A one-dimensional complex A₄B with contact forces

The real line holds four bosons A of mass 2 and charge −1 and one particle B of mass 1 and charge 6. H = Σpᵢ²/2mᵢ + Σgᵢⱼδ(xᵢ − xⱼ) over ten pairs (ħ = 1), with the charges' products g(AA) = 1 and g(AB) = −6. Is A₄B stable, and where is the bottom E of its spectrum?

Decimal bounds, including those on the margin of stability, are rounded outwards (lower ones down, upper ones up). Percentages come from the printed bounds.

A pair of reduced mass μ has the cusp exp(−κ|x|), with κ = −μg: κ(AA) = −1 × 1 = −1 and κ(AB) = 6 × 2/3 = 4. So AB is bound at −½ × 4 × 6 = −12.

Hall–Post: the internal kinetic energy is the sum of the pairs' relative ones with weights (mᵢ + mⱼ)/9, and each weight divides that pair's energy. Dropping the AA repulsion leaves E ≥ −4 × 12/(1/3) = −144.

Barta: E is at least the least Hψ/ψ of any positive ψ. The product ψ of the ten cusps cancels every δ, and decays in each gap at the rate a = Σκ of the pairs spanning it. With vᵢ = −∂ᵢ ln ψ/mᵢ, the three orderings up to reflection have
ordering | a | v | Hψ/ψ = −Σ½mv² | probability
AAAAB | 1, 4, 9, 16 | −1/2, −3/2, −5/2, −7/2, 16 | −1/4 − 9/4 − 25/4 − 49/4 − 128 = −149 | 1/35
AAABA | 1, 4, 9, 1 | −1/2, −3/2, −5/2, 8, 1/2 | −1/4 − 9/4 − 25/4 − 32 − 1/4 = −41 | 16/35
AABAA | 1, 4, 4, 1 | −1/2, −3/2, 0, 3/2, 1/2 | −1/4 − 9/4 − 9/4 − 1/4 = −5 | 18/35
The least value, in AAAAB, proves E ≥ −149. The probabilities go as 1/Πa, halved for AABAA with no separate mirror image, and averaging gives E ≤ −179/7 ≤ −25.5714.

The v need not be a gradient. Squaring ∂ᵢ + mᵢvᵢ proves E ≥ −max Σ½mv² whenever the separation speeds of two neighbours, before and after their exchange, add up to at least −2g: −2 for AA and 12 for AB. The optimum rounds to this, with v reversed and negated in mirror images.
ordering | v | Σ½mv²
AAAAB | 0, −0.54, −1.54, −2.54, 9.26 | 51.9886
AAABA | −1.35, −2.35, −3.35, 4.58, 4.78 | 51.9041
AABAA | −3.07, −4.07, 0, 4.07, 3.07 | 51.9796
In AAAAB, for instance, AA has 2 × (−0.54) = −1.08, AA has 2 × (−1) = −2 and AB has 11.8 + 0.2 = 12 with AAABA. Hence E ≥ −51.9886.

For an upper bound, let the rate in a gap depend freely on the two groups that it separates: a = 4.7 for A–A₃B, 11.7 for B–A₄, 8.6 for A₂–A₂B and 10.9 for AB–A₃.
ordering | probability | v | Σ½mv² | contacts Σga
AAAAB | 0.1974 | −2.35, −1.95, −1.15, −0.4, 11.7 | 79.25 | 4.7 + 8.6 + 10.9 − 70.2 = −46
AAABA | 0.4913 | −2.35, −1.95, −1.15, 6.2, 2.35 | 35.39 | 4.7 + 8.6 − 65.4 − 28.2 = −80.3
AABAA | 0.3113 | −2.35, −1.95, 0, 1.95, 2.35 | 18.65 | 4.7 − 51.6 − 51.6 + 4.7 = −93.8
The unrounded entries give E ≤ −38.8990, and sums of 3, 8 and 24 such functions, with identical particles told apart and then symmetrized, give −41.1815, −41.6514 and −41.9701 (6.6 s).

Against E ≤ −41.9701, relative gaps are 243% for Hall–Post, 255% for Barta and 24% for the unrounded v, whose bound is −51.9534 (6 ms). Dropping the AA repulsion lowers that to −64.001. Uncertified, the optimum's multipliers (and the trial state) give probability 0.395 (0.470) to AAABA, 0.196 (0.278) to AABAA and 0.409 (0.252) to AAAAB, while ⟨δ⟩ is 1.43 (2.20) for AA and 4.69 (4.05) for AB.

The same bound on the fragments gives thresholds of at least −39.1205 for A + A₃B, at least −25.6036 for A₂ + A₂B, −12 for AB + A₃ and 0 for B + A₄. So A₄B is stable, by at least 2.8496, or about 6.8% of |E|.